Necessary and sufficient conditions for the well r e^(−r) + r e^(−4r) to bind

In the continuum in three dimensions, H = −∇² − g v(r) (ħ = 1, mass ½), with v(r) = r e^(−r) + r e^(−4r). For angular momenta ℓ = 0, 1, 4, 5, 6, 7 and 8, bound the coupling at which the first bound state appears.

Bounds and their coefficients are rounded outwards (lower bounds down, sufficient couplings up). The table of lower bounds and the errors come from the printed numbers.

With t = ln r and λ = ℓ + ½, a sector binds exactly when some w(t), which stands for √r times the radial function, has ∫(w′² + λ²w²) dt < g∫q w² dt, where q = r²v. Hölder's inequality and the sharp Sobolev inequality on the line then require g^p I(p) ≥ C(2λ)^(2p−1), with I(p) = ∫q^p dt and C = p^p Γ(p)²/((p − 1)^(p−1) Γ(2p)) (Glaser–Martin–Grosse–Thirring). p = 1 is Bargmann's condition.

I(1) = ∫ [r²e^(−r) + r²e^(−4r)] dr = 2 + 1/32 = 65/32 = 2.03125, so g ≥ 64λ/65
I(5/4) = ∫ r^(3/2) (r e^(−r) + r e^(−4r))^(5/4) dr ≈ 1.94031, so g ≥ 1.5172λ^(6/5)
I(3/2) = ∫ r²(r e^(−r) + r e^(−4r))^(3/2) dr ≈ 1.89655, so g ≥ 1.6667λ^(4/3)
I(2) = ∫ [r⁵e^(−2r) + 2r⁵e^(−5r) + r⁵e^(−8r)] dr = 15/8 + 48/3125 + 15/32768 ≈ 1.89082, so g ≥ 1.6794λ^(3/2)
I(3) = ∫ [r⁸e^(−3r) + 3r⁸e^(−6r) + 3r⁸e^(−9r) + r⁸e^(−12r)] dr = 4480/2187 + 35/2916 + 4480/14348907 + 35/4478976 ≈ 2.06079, so g ≥ 1.5173λ^(5/3)
I(4) = ∫ [r¹¹e^(−4r) + 4r¹¹e^(−7r) + 6r¹¹e^(−10r) + 4r¹¹e^(−13r) + r¹¹e^(−16r)] dr ≈ 2.39101, so g ≥ 1.3798λ^(7/4)
I(6) = ∫ [r¹⁷e^(−6r) + 6r¹⁷e^(−9r) + 15r¹⁷e^(−12r) + 20r¹⁷e^(−15r) + 15r¹⁷e^(−18r) + 6r¹⁷e^(−21r) + r¹⁷e^(−24r)] dr ≈ 3.51666, so g ≥ 1.2098λ^(11/6)
p → ∞ is Hardy's bound. q peaks at r ≈ 3.00, where dq/dr = −r²(r − 3)e^(−r) − r²(4r − 3)e^(−4r) vanishes, and q ≤ 1.3445 gives g ≥ 0.74377λ².

The resulting lower bounds on g are:
ℓ | p = 1 | 5/4 | 3/2 | 2 | 3 | 4 | 6 | ∞
0 | 0.492 | 0.660 | 0.6614 | 0.593 | 0.477 | 0.410 | 0.339 | 0.185
1 | 1.47 | 2.46 | 2.86 | 3.085 | 2.98 | 2.80 | 2.54 | 1.67
4 | 4.43 | 9.22 | 12.3 | 16.0 | 18.61 | 19.183 | 19.06 | 15.0
5 | 5.41 | 11.7 | 16.1 | 21.6 | 26.0 | 27.25 | 27.545 | 22.4
6 | 6.40 | 14.3 | 20.2 | 27.8 | 34.3 | 36.51 | 37.415 | 31.4
7 | 7.38 | 17.0 | 24.4 | 34.4 | 43.6 | 46.9 | 48.63 | 41.8
8 | 8.36 | 19.7 | 28.9 | 41.6 | 53.7 | 58.3 | 61.18 | 53.7

Martin's s-wave condition is g² ∫v dr ∫r²v dr ≥ 1. Here ∫v dr = 1 + 1/16 = 17/16 = 1.0625 and ∫r²v dr = 6 + 3/128 = 771/128 ≈ 6.02344, so g ≥ 0.395.

Any trial w gives a sufficient coupling, the left side's integral over the right's. Calogero's has a kink at r = R, and the Sobolev optimizers are smooth.
ℓ = 0: √min(r/R, R/r) with R = 2.7 gives 1/1.3154, or 0.761. √sech(ln(r/2.6)) gives (3π/8)/1.74521, or 0.6751.
ℓ = 1: min(r/R, R/r)^(3/2) with R = 2.9 gives 3/0.72768, or 4.13. sech(3 ln(r/2.8)/2) gives 4/1.28654, or 3.1092.
ℓ = 4: min(r/R, R/r)^(9/2) with R = 3 gives 9/0.28872, or 31.2. sech³(3 ln(r/2.9)/2) gives (576/35)/0.852985, or 19.294.
ℓ = 5: min(r/R, R/r)^(11/2) with R = 3 gives 11/0.23877, or 46.1. sech⁵(11 ln(r/2.9)/10) gives (512/21)/0.881785, or 27.650.
ℓ = 6: min(r/R, R/r)^(13/2) with R = 3 gives 13/0.20334, or 64.0. sech⁵(13 ln(r/2.9)/10) gives (6656/231)/0.769329, or 37.454.
ℓ = 7: min(r/R, R/r)^(15/2) with R = 3 gives 15/0.17696, or 84.8. sech⁵(3 ln(r/2.9)/2) gives (2560/77)/0.680393, or 48.865.
ℓ = 8: min(r/R, R/r)^(17/2) with R = 3 gives 17/0.15657, or 108.6. sech⁸(17 ln(r/2.9)/16) gives (32768/715)/0.742994, or 61.69.

A validated node count gives the true thresholds, and relative errors are measured from the middle of its interval. The table has them for the better upper bound and for the best finite p above. Its last columns share out the latter's loss, unless that is negligible, between the two inequalities, in the true state (uncertified).
ℓ | between | upper bound's error | p | its error | Hölder's share | Sobolev's
0 | 0.67113 and 0.67114 | 0.59% | 3/2 | 1.5% | 75% | 25%
1 | 3.10217 and 3.10218 | 0.23% | 2 | 0.55% | 72% | 28%
4 | 19.2516 and 19.2517 | 0.22% | 4 | 0.36% | 61% | 39%
5 | 27.6033 and 27.6034 | 0.17% | 6 | 0.21% | 58% | 42%
6 | 37.4415 and 37.4416 | 0.033% | 6 | 0.071% | 70% | 30%
7 | 48.7665 and 48.7666 | 0.20% | 6 | 0.28% | 57% | 43%
8 | 61.578 and 61.579 | 0.18% | 6 | 0.65% | 54% | 46%